Necessary and sufficient conditions for the well r³/(1 + r)⁸ to bind

In the continuum in three dimensions, H = −∇² − g v(r) (ħ = 1, mass ½), with v(r) = r³/(1 + r)⁸. For angular momenta ℓ = 0, 1, 2, 3, 5, 7 and 12, bound the coupling at which the first bound state appears.

Bounds and their coefficients are rounded outwards (lower bounds down, sufficient couplings up). The table of lower bounds and the errors come from the printed numbers.

With t = ln r and λ = ℓ + ½, a sector binds exactly when some w(t), which stands for √r times the radial function, has ∫(w′² + λ²w²) dt < g∫q w² dt, where q = r²v. Hölder's inequality and the sharp Sobolev inequality on the line then require g^p I(p) ≥ C(2λ)^(2p−1), with I(p) = ∫q^p dt and C = p^p Γ(p)²/((p − 1)^(p−1) Γ(2p)) (Glaser–Martin–Grosse–Thirring). p = 1 is Bargmann's condition. Below, y = 1 + r.

I(1) = ∫₁^∞ [1/y⁴ − 4/y⁵ + 6/y⁶ − 4/y⁷ + 1/y⁸] dy = 1/3 − 1 + 6/5 − 2/3 + 1/7 = 1/105 ≈ 0.00952381, so g ≥ 210λ
I(5/4) = ∫ r^(21/4)/(1 + r)¹⁰ dr ≈ 0.00225319, so g ≥ 338.16λ^(6/5)
I(3/2) = ∫ r^(13/2)/(1 + r)¹² dr = 91π/524288 ≈ 0.000545282, so g ≥ 382.61λ^(4/3)
I(2) = ∫₁^∞ [1/y⁷ − 9/y⁸ + 36/y⁹ − 84/y¹⁰ + 126/y¹¹ − 126/y¹² + 84/y¹³ − 36/y¹⁴ + 9/y¹⁵ − 1/y¹⁶] dy = 1/6 − 9/7 + 9/2 − 28/3 + 63/5 − 126/11 + 7 − 36/13 + 9/14 − 1/15 = 1/30030 ≈ 0.00003330003, so g ≥ 400.19λ^(3/2)
I(3) = ∫₁^∞ [1/y¹⁰ − 14/y¹¹ + 91/y¹² − 364/y¹³ + 1001/y¹⁴ − 2002/y¹⁵ + 3003/y¹⁶ − 3432/y¹⁷ + 3003/y¹⁸ − 2002/y¹⁹ + 1001/y²⁰ − 364/y²¹ + 91/y²² − 14/y²³ + 1/y²⁴] dy = 1/9 − 7/5 + 91/11 − 91/3 + 77 − 143 + 1001/5 − 429/2 + 3003/17 − 1001/9 + 1001/19 − 91/5 + 13/3 − 7/11 + 1/23 = 1/7354710 ≈ 1.35967×10⁻⁷, so g ≥ 375.51λ^(5/3)
I(4) = 1/1693446300 ≈ 5.90512×10⁻¹⁰, so g ≥ 348.08λ^(7/4)
I(6) = 1/82235666262420 ≈ 1.21602×10⁻¹⁴, so g ≥ 311.13λ^(11/6)
p → ∞ is Hardy's bound. q peaks at r ≈ 1.67, where dq/dr = −r⁴(3r − 5)/(1 + r)⁹ vanishes, and q ≤ 0.0050292 gives g ≥ 198.83λ².

The resulting lower bounds on g are:
ℓ | p = 1 | 5/4 | 3/2 | 2 | 3 | 4 | 6 | ∞
0 | 105 | 147.1 | 151.83 | 141 | 118 | 103 | 87.3 | 49.7
1 | 315 | 550 | 656 | 735 | 738.0 | 707 | 654 | 447
2 | 525 | 1015 | 1298 | 1581 | 1729.2 | 1730.1 | 1669 | 1242
3 | 735 | 1520 | 2033 | 2620 | 3029 | 3117.4 | 3093 | 2435
5 | 1155 | 2615 | 3714 | 5161 | 6435 | 6875 | 7083.9 | 6014
7 | 1575 | 3794 | 5617 | 8219 | 10790 | 11831 | 12508 | 11184
12 | 2625 | 7005 | 11099 | 17686 | 25281 | 28924 | 31911 | 31067

Martin's s-wave condition is g² ∫v dr ∫r²v dr ≥ 1. Here ∫v dr = 1/4 − 3/5 + 1/2 − 1/7 = 1/140 ≈ 0.00714286 and ∫r²v dr = 1/2 − 5/3 + 5/2 − 2 + 5/6 − 1/7 = 1/42 ≈ 0.0238095, so g ≥ 76.

Any trial w gives a sufficient coupling, the left side's integral over the right's. Calogero's has a kink at r = R, and the Sobolev optimizers are smooth.
ℓ = 0: √min(r/R, R/r) with R = 1.7 gives 1/0.0056621, or 177. √sech(ln(r/1.7)) gives (3π/8)/0.00774129, or 152.184.
ℓ = 1: min(r/R, R/r)^(3/2) with R = 1.7 gives 3/0.0028949, or 1037. sech²(3 ln(r/1.7)/4) gives (24/5)/0.00636266, or 754.5.
ℓ = 2: min(r/R, R/r)^(5/2) with R = 1.7 gives 5/0.0018871, or 2650. sech³(5 ln(r/1.7)/6) gives (64/7)/0.00524541, or 1743.1.
ℓ = 3: min(r/R, R/r)^(7/2) with R = 1.7 gives 7/0.0013873, or 5046. sech³(7 ln(r/1.7)/6) gives (64/5)/0.00409094, or 3128.9.
ℓ = 5: min(r/R, R/r)^(11/2) with R = 1.7 gives 11/0.00090061, or 12214. sech⁵(11 ln(r/1.7)/10) gives (512/21)/0.00343691, or 7093.9.
ℓ = 7: min(r/R, R/r)^(15/2) with R = 1.7 gives 15/0.00066489, or 22561. sech⁸(15 ln(r/1.7)/16) gives (98304/2431)/0.003197213, or 12647.8.
ℓ = 12: min(r/R, R/r)^(25/2) with R = 1.7 gives 25/0.00040100, or 62345. sech⁸(25 ln(r/1.7)/16) gives (163840/2431)/0.00199803, or 33732.

A validated node count gives the true thresholds, and relative errors are measured from the middle of its interval. The table has them for the better upper bound and for the best finite p above. Its last columns share out the latter's loss, unless that is negligible, between the two inequalities, in the true state (uncertified).
ℓ | between | upper bound's error | p | its error | Hölder's share | Sobolev's
0 | 152.0991 and 152.0992 | 0.056% | 3/2 | 0.18% | 83% | 17%
1 | 747.31 and 747.32 | 0.96% | 3 | 1.2% | 60% | 40%
2 | 1737.21 and 1737.22 | 0.34% | 4 | 0.41% | 58% | 42%
3 | 3123.82 and 3123.83 | 0.16% | 4 | 0.21% | 55% | 45%
5 | 7089.07 and 7089.08 | 0.068% | 6 | 0.073% | 54% | 46%
7 | 12644.51 and 12644.52 | 0.026% | 6 | 1.1% | 52% | 48%
12 | 33491.8 and 33491.9 | 0.72% | 6 | 4.7% | 52% | 48%